A Delsarte–Yudin test of the harmonic frame {0, 1, 2, 3, 6, 11} modulo 14 as a ground state of 1/r on ℂP⁵

N = 14 pure states of a system with 6 levels act as classical particles. Unit vectors x and y have the distance r = √(1 − |⟨x,y⟩|²). The energy E sums 1/r over all 91 pairs, and E₀ is its minimum. The candidate is the states with amplitudes ω^(ja)/√6, where ω = exp(2πi/14), a runs over 0, 1, 2, 3, 6, 11, and j = 0, …, 13.

Bounds are rounded outwards (lower ones down, upper ones up). Unlike other decimals, differences from a bound (also as percentages) use its printed value, and shares of the slack are rounded so that they add up.

Among the a, the differences 1, 2, …, 7 modulo 14 occur 3, 2, 3, 2, 3, 2, 0 times. So |Σ ω^(ja)|² = 7, 1, 7, 1, 7, 1, 0 for j = 1, …, 7, and dividing by 36 gives the squared overlaps.

With t = |⟨x,y⟩|², a pair has f(t) = 1/(1 − t)^(1/2). The zonal polynomials of ℂP⁵ are P₁ = (6t − 1)/5, P₂ = (28t² − 14t + 1)/15, P₃ = (120t³ − 108t² + 24t − 1)/35, P₄ = (495t⁴ − 660t³ + 270t² − 36t + 1)/70, … Decimals are calculated from unrounded values, and then rounded.
t | partners n | f | P₁ | P₂ | P₃ | P₄
0 | 1 | 1 | −1/5 | 1/15 | −1/35 | 1/70
1/36 | 6 | 1.014185 | −1/6 | 41/972 | −23/1944 | 1037/373248
7/36 | 6 | 1.114172 | 1/30 | −43/972 | 181/13608 | 0.00091176
So E/N = ½ Σ n f = 6.885071. The candidate's structure factors S_k = 1 + Σ n P_k are S₁ = 0, S₂ = 427/405, S₃ = 397/405, S₄ = 32237/31104, so it's a 1-design. Any configuration's S_k are sums of squares, and for h = Σ c_k P_k,
2E/N = 14c₀ − h(1) + Σ n (f − h) + Σ_(k≥1) c_k S_k.
A bound needs h ≤ f and c₁, c₂, … ≥ 0.

Interpolating f at its own 0, 1/36, 1/36, 7/36, 7/36 gives Newton coefficients 1, 0.5106638, 0.3930159, 0.3961436, 0.4237727, and h = 1.109777 + 0.6808319 P₁ + 0.4898954 P₂ + 0.2494423 P₃ + 0.05992745 P₄. It proves E₀/N ≥ 6.4735, and misses the candidate by (c₂S₂ + c₃S₃ + c₄S₄)/2 ≈ 0.412.

With S₁ = 0 the 13 partners have the mean t = 4/39, so Jensen's inequality suggests a tangent there. At t = 4/39, f = 1.055597 and f′ = 0.5881185, so the tangent is h = 1.093297 + 0.4900988 P₁. The slack f − h = (t − 4/39)² f⁽²⁾(ξ)/2 is nonnegative, like every derivative of f. Hence E₀/N ≥ (14c₀ − h(1))/2 ≈ (14 × 1.093297 − 1.583396)/2, and
6.8613 ≤ E₀/N ≤ 6.8851.

These bounds differ by 0.0238, which is 7.1% of the 0.337 saved over random positions. Of the slack, 10.0% comes from t = 0, 32.5% from t = 1/36 and 57.5% from t = 7/36. The candidate is not a ground state: numerical descent reaches a verified E/N ≤ 6.8614, which is below the candidate's E/N by 0.0237, or over 99% of the gap. So 6.8613 ≤ E₀/N ≤ 6.8614.